Which operators carry a lower bound: 5 electrons in 4 orbitals of the radical Cl[S](Cl)Cl with its S–Cl4 bond stretched to 2.75 Å

The radical Cl₃S (SMILES Cl[S](Cl)Cl, with its heavy atoms numbered from the left), with its S–Cl4 bond stretched from 2.00 to 2.75 Å. Bond lengths in Å: Cl1–S, S–Cl3 2.17. We keep 5 electrons in 4 delocalized ROHF/6-31G orbitals of the doublet, named by their main parts, and freeze the other 62. Filled in the mean field: 1 = σ(S–Cl4) − p(Cl1), 2 = σ(S–Cl4) + p(Cl1). Half filled: 3 = σ*(Cl1–S–Cl3). Empty: 4 = σ*(S–Cl4).

Let a_p and b_p remove an up and a down electron from orbital p, and E_pq = a_p†a_q + b_p†b_q. Then H = Σ h_pq E_pq + ½ Σ (pq|rs) (E_pq E_rs − δ_qr E_ps) is defined by these rounded integrals, with h_pq = h_qp and (pq|rs) = (qp|rs) = (rs|pq). Any others are set to zero. That can drop small repulsion integrals, apart from their mean field, which we add to h. With that and the rounding, this H is only a model of the active space. Energies are in millihartree.
h11 = −1626, h22 = −1550, h33 = −1415, h44 = −1338, h12 = 89, h13 = 18, h14 = −65, h23 = 27, h24 = −93, h34 = 2
(11|11) = 316, (11|22) = 313, (11|33) = 260, (11|44) = 291, (22|22) = 333, (22|33) = 248, (22|44) = 267, (33|33) = 320, (33|44) = 244, (44|44) = 351
(12|12) = 127, (13|13) = 11, (14|14) = 76, (23|23) = 10, (24|24) = 70, (34|34) = 14
(11|12) = −17, (11|13) = −2, (11|14) = 15, (11|23) = −4, (11|24) = 23, (11|34) = −4, (22|12) = −47, (22|13) = 3, (22|14) = −20, (22|23) = −4, (22|24) = 8, (22|34) = −7, (33|12) = −25, (33|13) = −11, (33|14) = 42, (33|23) = −12, (33|24) = 46, (33|34) = 12, (44|12) = 76, (44|13) = 4, (44|14) = 21, (44|23) = 7, (44|24) = −15, (44|34) = −10
(12|13) = 4, (12|14) = 6, (12|23) = 11, (12|24) = −50, (12|34) = −16, (13|14) = −8, (13|24) = −10, (13|34) = 2, (14|23) = −8, (14|24) = 58, (14|34) = 12, (23|24) = −11, (23|34) = 2, (24|34) = 15

E₀ is the lowest energy of this finite-basis H for 5 electrons with total spin 1/2. ⟨H⟩ is linear in the moments γ_pq = ⟨E_pq⟩ and Γ(pq|rs) = ⟨E_pq E_rs⟩ − δ_qr γ_ps, the spin-free one- and two-electron reduced density matrices (RDMs). As H is real, we can take the state to be real, with γ_pq = γ_qp and Γ(pq|rs) = Γ(rs|pq) = Γ(qp|sr). Minimizing ⟨H⟩ over all values of the moments that meet a chosen set of necessary conditions is a semidefinite program, and gives a lower bound (the variational 2-RDM method, or bootstrap).

Our operators are the excitations E_pq, the triplet excitations M_pq = √6 b_p†a_q, the singlet pairs S_pq = b_q a_p + b_p a_q, the triplet pairs T_pq = √6 a_q a_p, the hole pairs S† and T†, and c_p = √2 a_p and c†. The square roots only clear fractions. Averaging a state over all directions of its spin leaves γ and Γ unchanged, so we always do so, for trial states too. Then γ and Γ determine the averages of our operators' products. Normal ordering gives
⟨E_pq†E_rs⟩ = δ_pr γ_qs + Γ(qp|rs)
⟨M_pq†M_rs⟩ = 3δ_pr γ_qs − Γ(qp|rs) − 2Γ(qs|rp)
⟨S_pq†S_rs⟩ = Γ(pr|qs) + Γ(ps|qr)
⟨T_pq†T_rs⟩ = Γ(pr|qs) − Γ(ps|qr)
For holes, add 2δ_pq w_rs + 2δ_rs w_pq − δ_ps w_rq − δ_rq w_ps to each Γ(pq|rs), where w = δ − γ.

The N-representability conditions that we impose are:
- Sum rules, two for the number of electrons and one for the total spin: R = Σ γ_pp − 5, R_pq = Σ_r Γ(pq|rr) − 4γ_pq and V = Σ Γ(pq|qp) + 4 are zero.
- Box bounds: 0 ≤ γ_pp ≤ 2, 0 ≤ Γ(pp|qq) ≤ 4, and any other γ is within ±1 and Γ within ±2.
- ⟨A†A⟩ ≥ 0 for each single operator A above.
- The square O†O has ⟨O†O⟩ ≥ 0 for every real combination O of the operators in a chosen basis, so that their moment matrix ⟨A†B⟩ is positive semidefinite. It has a block for each type of operator, and the constant 1 counts as type E. Complete blocks give the P (S, T), Q (S†, T†) and G (E, M) conditions.

This H is small enough to diagonalize, so we do that first. To make a trial state, we take the main kets of the exact lowest state, and optimize and round their amplitudes. This trial state, which we don't normalize, gives an upper bound. In its kets, pq creates the singlet pair a_p†b_q† + a_q†b_p†, pp creates a_p†b_p†, and a lone p creates a_p†.
ψ = 50|11 22 3⟩ − 10|11 44 3⟩ + 8|12 44 3⟩ − 8|22 44 3⟩ + 4|11 44 2⟩ − 3|11 23 4⟩ − 3|11 33 4⟩ + 3|22 44 1⟩ + 2|12 33 4⟩ − 2|13 22 4⟩
Its energy is U ≈ −5173.526, and its correlation energy, counted from its first ket, is 49. The orbitals hold 1.90, 1.86, 1.00 and 0.24 electrons. By the gap we mean U minus the lower bound, and by a gain or loss a rise or fall of the lower bound. We also use E₀ to judge our progress and decide when to stop.

We start with all 73 operators in the basis. The bound is then −5175.173, and the gap is 1.647. Adding the T1 and T2 conditions as well, ⟨O†O + OO†⟩ ≥ 0 for every cubic O, would leave 0.826. The question is which of our operators the bound needs, if we let the gap grow to a limit of about 12. Choices are made before rounding, and ties or very near ties are broken arbitrarily. Gains, losses and computed bounds follow from the rounded gaps, so a very small gain or loss shows as zero. Moments, matrix entries, weights and other diagnostics are each rounded from unrounded values, so they can disagree in the last digits, or show as zero when small. Numbers are computed in floating point unless they are called proved. Proved bounds are rounded outwards, and the windows between them come from the printed numbers, as do percentages. By the minimizer we mean the optimal moments, taken near their analytic centre if they aren't unique.

Leaving aside the smallest blocks:
block | operators | gap without it | gap with no other block
E | 17 | 2.216 | 38.3
M | 16 | 3.53 | 438
S | 10 | 3.23 | 1021
S† | 10 | 10.48 | 554
T | 6 | 1.647 | 3697
T† | 6 | 1.669 | 3579

The dual solution is a certificate: it writes ⟨H⟩ as the bound plus nonnegative terms, such as weighted squares. A term's slack is its value in ψ, so the slacks add up to the gap and show where the bound, or ψ, falls short. In a tight certificate, an operator's square can therefore have a large weight only if the operator nearly annihilates ψ. A certificate's split into squares isn't unique, so squares that we quote in different places can come from different splits.

These are some of the certificate's main squares:
weight | operator | slack
97 | S12† − 0.39 S22† − 0.38 S24† − 0.32 S11† + … | 0.01
60 | E44 + 0.74 E11 + 0.63 E22 − 2.7 + … | 0.27
34 | M14 − 0.2 M42 − 0.2 M41 − 0.19 M21 + … | 0.55
22 | M24 − 0.2 M42 − 0.2 M11 − 0.16 M41 + … | 0.34
18 | S11† − 0.85 S24† + 0.76 S22† + 0.29 S44† + … | 0.02
The operator S12† − 0.8 S22† puts an electron into the combination of orbitals φ1 − 0.8φ2 (where φ_p is orbital p), which already holds 2.00 electrons. So its square averages to only 0.0002 in ψ, against 0.10 for S12† alone.
The sum E11 + E22 + E44 counts the electrons in σ(S–Cl4) − p(Cl1), σ(S–Cl4) + p(Cl1) and σ*(S–Cl4) together, and that number fluctuates much less than its parts: its variance is 0.015 in ψ, against 0.40 for E44 alone.
To see why M14 and M42 go together, note that M14|12 44 3⟩ = M42|11 22 3⟩. These kets have amplitudes 8 and 50 in ψ, so they cancel in M14 − 0.16 M42. Its square averages to 0.15 in ψ, against 0.29 for M14 alone.

We first remove the whole of blocks T, T†, c and c†, which leaves a gap of 1.669. We then try removing each operator in turn, and drop E33 and M34, which add little. That leaves a gap of 1.682. From here we remove one operator at a time. Removing an operator is like adding an infinite ε to its diagonal entry in the moment matrix. As ε grows, the bound falls at the rate Z, the operator's diagonal entry in the certificate's Gram matrix. But Z shrinks as other operators take over, at first over the range r = −Z/(dZ/dε). So Zr is a rough guide to the loss. It is usually too low, and far too low if the others can't take over fully. One extra solve gives Z and r for every operator, from the interior-point solver's Hessian on the central path at a barrier weight of gap/200. The first time, we try every removal by solving again. After that we try the four with the least Zr, five at random, and those that lost least when last tried. We take the one that loses least, and the tables show it with a random sample of the others that we tried.

With 51 operators left, the gap is 1.682. We try 51 removals, and show 8.
operator | Z | r | Zr | loss
E14 | 21 | 0.0051 | 0.11 | 0.254
E31 | 0.062 | 0.38 | 0.024 | 0.029
E41 | 1.6 | 0.072 | 0.12 | 0.196
M13 | 1.3 | 0.020 | 0.026 | 0.112
S11 | 0.26 | 0.46 | 0.12 | 0.099
S23 | 0.23 | 0.25 | 0.058 | 0.046
S33 | 5.4 | 0.029 | 0.16 | 1.38
S13† | 4.6 | 0.013 | 0.060 | 0.326
We remove E31, which moves an electron from σ(S–Cl4) − p(Cl1) to σ*(Cl1–S–Cl3).

Next we remove these, with the gap after each: E32 → 1.722; M22 → 1.766; M12 → 1.823.

With 47 operators left, the gap is 1.823. We try 14 removals, and show 7.
operator | Z | r | Zr | loss
E22 | 18 | 0.019 | 0.34 | 0.436
M23 | 1.2 | 0.029 | 0.035 | 0.164
M42 | 2.0 | 3.2 | 6.4 | 1.91
M44 | 0.92 | 0.10 | 0.092 | 0.190
S12 | 2.0 | 0.39 | 0.78 | 0.614
S14 | 5.1 | 0.019 | 0.10 | 0.108
S24 | 7.9 | 0.013 | 0.10 | 0.111
We remove S14, which takes a singlet pair from σ(S–Cl4) − p(Cl1) and σ*(S–Cl4). That makes the constant matter more: its loss rises from 0.430 to 1.43.
The new minimizer has Γ(12|44) = −0.236 (−0.218 in ψ; coefficient 152 in ⟨H⟩, counting every term with this moment) and Γ(24|42) = −0.134 (−0.109 in ψ; coefficient 70 in ⟨H⟩). For A = S24, B = S14, C = S34 and D = S44,
⟨A†A⟩ = Γ(22|44) + Γ(24|42) = 0.1288
⟨A†B⟩ = Γ(12|44) + Γ(14|42) = −0.1213, ⟨B†B⟩ = Γ(11|44) + Γ(14|41) = 0.159
⟨A†C⟩ = Γ(23|44) + Γ(24|43) = −0.0253, ⟨B†C⟩ = Γ(13|44) + Γ(14|43) = −0.0368, ⟨C†C⟩ = Γ(33|44) + Γ(34|43) = 0.096
⟨A†D⟩ = 2Γ(24|44) = −0.028, ⟨B†D⟩ = 2Γ(14|44) = −0.036, ⟨C†D⟩ = 2Γ(34|44) = −0.039, ⟨D†D⟩ = 2Γ(44|44) = 0.46
So O = A + 0.9B + 0.7C + 0.2D has ⟨O†O⟩ = −0.012, against 0.021 in ψ.

With 46 operators left, the gap is 1.931. We try 10 removals, and show 6.
operator | Z | r | Zr | loss
E44 | 56 | 0.064 | 3.6 | 6.14
M13 | 1.6 | 0.019 | 0.030 | 0.121
M23 | 1.3 | 0.023 | 0.030 | 0.128
S24 | 0.36 | 0.084 | 0.030 | 0.029
S22† | 24 | 0.14 | 3.4 | 7.62
S24† | 70 | 0.073 | 5.1 | 5.56
We remove S24, which takes a singlet pair from σ(S–Cl4) + p(Cl1) and σ*(S–Cl4). That makes E22 matter more: its loss rises from 1.57 to 6.11.

With 45 operators left, the gap is 1.960. We try 11 removals, and show 7.
operator | Z | r | Zr | loss
E42 | 2.8 | 0.34 | 1.0 | 3.72
M13 | 1.6 | 0.020 | 0.032 | 0.118
M23 | 1.3 | 0.026 | 0.034 | 0.116
M31 | 0.035 | 2.2 | 0.077 | 0.173
S22 | 0.51 | 0.88 | 0.45 | 0.474
S44 | 13 | 0.080 | 1.0 | 1.76
S33† | 1.2 | 0.043 | 0.052 | 2.90
We remove M23, which moves an electron from σ*(Cl1–S–Cl3) to σ(S–Cl4) + p(Cl1) and flips its spin.
The new minimizer has γ34 = 0.07 (−0.02 in ψ; coefficient 4 in ⟨H⟩). For A = M13, B = M23, C = M14 and D = M24,
⟨A†A⟩ = 3γ33 − 2Γ(11|33) − Γ(13|31) = 0.157
⟨A†B⟩ = −2Γ(12|33) − Γ(13|32) = 0.171, ⟨B†B⟩ = 3γ33 − 2Γ(22|33) − Γ(23|32) = 0.177
⟨A†C⟩ = 3γ34 − 2Γ(11|34) − Γ(13|41) = −0.020, ⟨B†C⟩ = −2Γ(12|34) − Γ(14|32) = −0.040, ⟨C†C⟩ = 3γ44 − 2Γ(11|44) − Γ(14|41) = 0.320
⟨A†D⟩ = −2Γ(12|43) − Γ(13|42) = −0.036, ⟨B†D⟩ = 3γ34 − 2Γ(22|34) − Γ(23|42) = −0.036, ⟨C†D⟩ = −2Γ(12|44) − Γ(14|42) = 0.357, ⟨D†D⟩ = 3γ44 − 2Γ(22|44) − Γ(24|42) = 0.412
So O = A − 0.9B − 0.7C + 0.6D has ⟨O†O⟩ = −0.029, against 0.011 in ψ.

With 44 operators left, the gap is 2.076. We try 12 removals, and show 5.
operator | Z | r | Zr | loss
E44 | 55 | 0.070 | 3.9 | 32.9
M31 | 0.029 | 2.3 | 0.067 | 0.136
M44 | 1.5 | 0.23 | 0.35 | 0.769
S12 | 1.5 | 0.40 | 0.60 | 0.636
S34 | 1.6 | 0.048 | 0.077 | 0.162
We remove M31, which moves an electron from σ(S–Cl4) − p(Cl1) to σ*(Cl1–S–Cl3) and flips its spin.

Next we remove S34, which leaves a gap of 2.347.

With 42 operators left, the gap is 2.347. We try 12 removals, and show 9.
operator | Z | r | Zr | loss
E13 | 2.9 | 0.030 | 0.087 | 1.03
M13 | 0.51 | 0.21 | 0.11 | 0.276
M33 | 0.33 | 5.6 | 1.8 | 1.92
S13 | 0.18 | 0.61 | 0.11 | 0.181
S22 | 0.68 | 1.4 | 1.0 | 1.02
S23 | 0.14 | 0.74 | 0.10 | 0.152
S33 | 2.4 | 0.019 | 0.046 | 1.27
S23† | 3.7 | 0.019 | 0.070 | 1.02
S33† | 1.3 | 0.070 | 0.091 | 5.20
We remove S23, which takes a singlet pair from σ(S–Cl4) + p(Cl1) and σ*(Cl1–S–Cl3).
The new minimizer has Γ(33|33) = 0.002 (0.012 in ψ) and Γ(13|33) = 0.031 (0.004 in ψ; coefficient −22 in ⟨H⟩). For A = S33, B = S13, C = S23 and D = S44,
⟨A†A⟩ = 2Γ(33|33) = 0.0048
⟨A†B⟩ = 2Γ(13|33) = 0.062, ⟨B†B⟩ = Γ(11|33) + Γ(13|31) = 0.93
⟨A†C⟩ = 2Γ(23|33) = 0.053, ⟨B†C⟩ = Γ(12|33) + Γ(13|32) = −0.03, ⟨C†C⟩ = Γ(22|33) + Γ(23|32) = 0.95
⟨A†D⟩ = 2Γ(34|34) = 0.010, ⟨B†D⟩ = 2Γ(14|34) = −0.09, ⟨C†D⟩ = 2Γ(24|34) = −0.10, ⟨D†D⟩ = 2Γ(44|44) = 0.43
So O = A − 0.1B − 0.06C − 0.05D has ⟨O†O⟩ = −0.0030, against 0.031 in ψ.

With 41 operators left, the gap is 2.499. We try 19 removals, and show 5.
operator | Z | r | Zr | loss
1 | 298 | 0.0045 | 1.3 | 7.48
E13 | 2.6 | 0.039 | 0.10 | 1.04
M32 | 0.15 | 3.6 | 0.54 | 0.90
S13 | 0.17 | 0.57 | 0.10 | 0.165
S33† | 1.1 | 0.088 | 0.10 | 5.25
We remove S13, which takes a singlet pair from σ(S–Cl4) − p(Cl1) and σ*(Cl1–S–Cl3).
The new minimizer has Γ(33|33) = 0.0005 (0.012 in ψ), Γ(13|33) = 0.041 (0.00 in ψ; coefficient −22 in ⟨H⟩), Γ(11|33) = 1.81 and Γ(13|31) = −0.87. For O = S33 − 0.1 S13,
⟨O†O⟩ = 2Γ(33|33) + 0.01[Γ(11|33) + Γ(13|31)] − 0.4Γ(13|33) = 0.0010 + 0.0094 − 0.0164 = −0.0060, against 0.032 in ψ.

With 40 operators left, the gap is 2.664. We try 10 removals, and show 6.
operator | Z | r | Zr | loss
1 | 294 | 0.0050 | 1.5 | 7.63
E13 | 2.6 | 0.039 | 0.10 | 1.03
M13 | 0.55 | 0.21 | 0.12 | 0.282
M21 | 8.4 | 0.090 | 0.76 | 0.69
M33 | 0.33 | 7.5 | 2.5 | 2.19
S33† | 1.2 | 0.10 | 0.12 | 5.26
We remove M13, which moves an electron from σ*(Cl1–S–Cl3) to σ(S–Cl4) − p(Cl1) and flips its spin.

Next we remove these, with the gap after each: M11 → 3.42; M21 → 3.47.

With 37 operators left, the gap is 3.47. We try 10 removals, and show 8.
operator | Z | r | Zr | loss
1 | 420 | 0.0044 | 1.8 | 10.75
E13 | 2.7 | 0.020 | 0.054 | 0.80
M32 | 0.12 | 4.3 | 0.52 | 0.80
M44 | 2.2 | 0.39 | 0.86 | 1.21
S33 | 1.2 | 0.027 | 0.032 | 0.97
S14† | 75 | 0.015 | 1.1 | 5.46
S23† | 4.1 | 0.022 | 0.090 | 2.36
S44† | 3.4 | 1.2 | 4.1 | 5.70
We remove M32, which moves an electron from σ(S–Cl4) + p(Cl1) to σ*(Cl1–S–Cl3) and flips its spin.

Next we remove these, with the gap after each: E23 → 5.04; M43 → 5.53; M33 → 5.78; M42 → 5.79; M41 → 5.85.

With 31 operators left, the gap is 5.85. We try 10 removals, and show 8.
operator | Z | r | Zr | loss
E11 | 15 | 0.056 | 0.84 | 3.55
E13 | 5.9 | 0.047 | 0.28 | 34.8
E21 | 13 | 0.040 | 0.52 | 3.06
E24 | 35 | 0.10 | 3.5 | 19.80
M24 | 8.5 | 0.062 | 0.53 | 0.28
M44 | 0.56 | 0.27 | 0.15 | 0.21
S12† | 90 | 0.21 | 19 | 112.4
S23† | 16 | 0.87 | 14 | 147.8
We remove M44, which flips the spin in σ*(S–Cl4).
The new minimizer has Γ(14|44) = −0.034 (−0.014 in ψ; coefficient 42 in ⟨H⟩) and Γ(12|44) = −0.243 (−0.218 in ψ; coefficient 152 in ⟨H⟩). For A = M14, B = M24 and C = M44,
⟨A†A⟩ = 3γ44 − 2Γ(11|44) − Γ(14|41) = 0.32
⟨A†B⟩ = −2Γ(12|44) − Γ(14|42) = 0.364, ⟨B†B⟩ = 3γ44 − 2Γ(22|44) − Γ(24|42) = 0.41
⟨A†C⟩ = −3Γ(14|44) = 0.103, ⟨B†C⟩ = −3Γ(24|44) = −0.02, ⟨C†C⟩ = 3γ44 − 3Γ(44|44) = 0.11
So O = A − 0.8B − 0.7C has ⟨O†O⟩ = −0.11, against 0.026 in ψ.

Next we remove these, with the gap after each: M14 → 6.13; M24 → 6.13; S33 → 6.61.

With 27 operators left, the gap is 6.61. We try 10 removals, and show 7.
operator | Z | r | Zr | loss
E11 | 15 | 0.052 | 0.78 | 3.74
E13 | 8.5 | 0.058 | 0.49 | 41.1
S11 | 0.45 | 1.8 | 0.81 | 1.38
S12 | 1.8 | 0.79 | 1.4 | 1.93
S22 | 0.62 | 1.8 | 1.1 | 1.73
S13† | 9.0 | 0.056 | 0.50 | 89.4
S34† | 3.0 | 3.1 | 9.3 | 91.7
We remove S11, which takes a singlet pair from σ(S–Cl4) − p(Cl1).
The new minimizer has Γ(44|44) = 0.17 (0.22 in ψ) and Γ(14|14) = −0.33 (−0.28 in ψ; coefficient 76 in ⟨H⟩). For A = S44, B = S12, C = S11 and D = S22,
⟨A†A⟩ = 2Γ(44|44) = 0.339
⟨A†B⟩ = 2Γ(14|24) = −0.59, ⟨B†B⟩ = Γ(11|22) + Γ(12|21) = 1.88
⟨A†C⟩ = 2Γ(14|14) = −0.66, ⟨B†C⟩ = 2Γ(11|12) = −0.10, ⟨C†C⟩ = 2Γ(11|11) = 3.70
⟨A†D⟩ = 2Γ(24|24) = −0.72, ⟨B†D⟩ = 2Γ(12|22) = −0.08, ⟨C†D⟩ = 2Γ(12|12) = 0.16, ⟨D†D⟩ = 2Γ(22|22) = 3.65
So O = A + 0.3B + 0.2C + 0.2D has ⟨O†O⟩ = −0.11, against 0.044 in ψ.

Next we remove these, with the gap after each: S12 → 8.56; S22 → 8.56; S44 → 8.56.

Every removal that we try now would take the gap past our limit, so we stop. A check of all the removals shows that the cheapest, of E21, would raise it to 12.73. We end with these 23 operators, for which the bound is −5182.09 and the gap is 8.56:
Complete blocks: S†
Block E: all but E23, E31, E32 and E33

Losses don't add. Two operators that can stand in for each other lose more together than the sum, and two that need each other lose less. We try a random 40 of the 198 pairs that share an orbital or a block. These are the three that lose most relative to the sum, the two that lose least, and two more at random:
A | B | without A | without B | without both
E11 | S14† | 4.29 | 5.55 | 157.1
E13 | S23† | 40.1 | 152.8 | 221.3
E21 | S11† | 4.17 | 41.6 | 327
E21 | S14† | 4.17 | 5.55 | 34.9
E22 | E24 | 18.48 | 33.1 | 55.7
E24 | E41 | 33.1 | 11.69 | 37.6
S12† | S23† | 117.7 | 152.8 | 212.8

For comparison, a greedy search upwards from an empty basis picks these, with the gap after each: M14 and M24 → 3114; M41 → 2853; M12 → 2636; M21 → 2331; M32 and M34 → 1745; M22 → 1405; M31 → 1223; M44 → 1005; M42 → 829; M33 → 645; M11 → 545; S12† and S44† → 417; S24† → 344; M23 → 287.5; M43 → 243.4; M13 → 209.8; S14† → 177.2; S22† → 129.3; S11† → 86.9; S23† → 63.9.

For a proof in whole numbers, we take the conditions that we chose, and leave out operators or split blocks wherever that loses little. We then search for whole numbers near their sum-of-squares certificate for 10⟨H⟩, by lattice reduction and simulated annealing, having found nothing good enough for 2⟨H⟩ or 4⟨H⟩. Each Gram matrix Z below is given by its lower triangle. It is positive semidefinite, since in Gaussian elimination every pivot is positive, and so Σ Z_AB ⟨A†B⟩ ≥ 0.

1: 1316
E14: 772 925
E44: −589 −99 629
E24: 523 354 −334 519
E12: −379 36 531 −274 475
E21: −129 112 324 −113 299 212
E34: 321 78 −120 68 −81 −24 203
E11: −344 −189 156 −151 106 34 −93 94
E22: −339 −231 124 −132 68 14 −79 86 92
E42: 275 231 −124 188 −83 −24 37 −73 −74 85
E41: 223 224 −61 145 −28 10 28 −59 −63 71 64
E13: −106 −19 128 −42 104 66 4 24 22 −20 −8 49
E43: 147 76 −74 89 −56 −21 52 −42 −37 36 28 −2 25
Pivots: 1316, 472, 237, 241, 4.0, 4.7, 47, 1.0, 0.03, 0.06, 0.02, 2.9, 0.11

S12†: 818
S22†: −151 350
S24†: −304 −77 312
S11†: −30 168 −12 227
S23†: 110 −32 −110 −13 220
S13†: −64 55 −80 29 0 181
S14†: 14 −101 155 0 −58 −61 158
S44†: 102 81 −66 78 12 8 −14 51
S34†: −80 −55 46 −36 20 22 14 −31 32
S33†: 0 25 10 27 −72 −4 8 9 −18 31
Pivots: 818, 322, 144, 131, 164, 102, 23, 0.03, 0.03, 0.85

Single squares, with |O|² = O†O: 96|T24†|² + 267|T14†|² + 115|T12†|²
Sum rules: −8359 R + 1092 R11 − 500 R12 − 204 R13 + 796 R14 + 933 R22 + 48 R23 + 880 R24 + 1327 R33 + 312 R34 + 1081 R44 − 60 V
Subtract the averages of all these from 10⟨H⟩. For example, these coefficients of 10⟨H⟩ split as follows:
γ12: 1780 = −634 (E) + 414 (S†) + 2000 (sum rules)
Γ(12|21): 1270 = 687 (E) + 818 (S†) − 115 (single squares) − 120 (sum rules)
Γ(12|44): 1520 = 1710 (E) + 310 (S†) − 500 (sum rules)
Γ(14|14): 760 = 448 (E) + 312 (S†)
Γ(14|24): 1160 = 752 (E) + 408 (S†)
Γ(24|24): 700 = 376 (E) + 324 (S†)
The remainder is −51817 − 4γ11 + 2Γ(13|13) + 271Γ(33|33) + 3Γ(44|44), which by the box bounds is at least −51829.
So E₀ ≥ −51829/10. The computed bound was −5182.09, so this shorter proof gives up 0.81.

With the trial state, we have proved −5182.90 ≤ E₀ ≤ −5173.52, a window of 9.38, or 19% of ψ's correlation energy. Our earlier diagonalization gave E₀ ≈ −5174.35, so the lower bound is off by 8.55 and the upper by 0.83.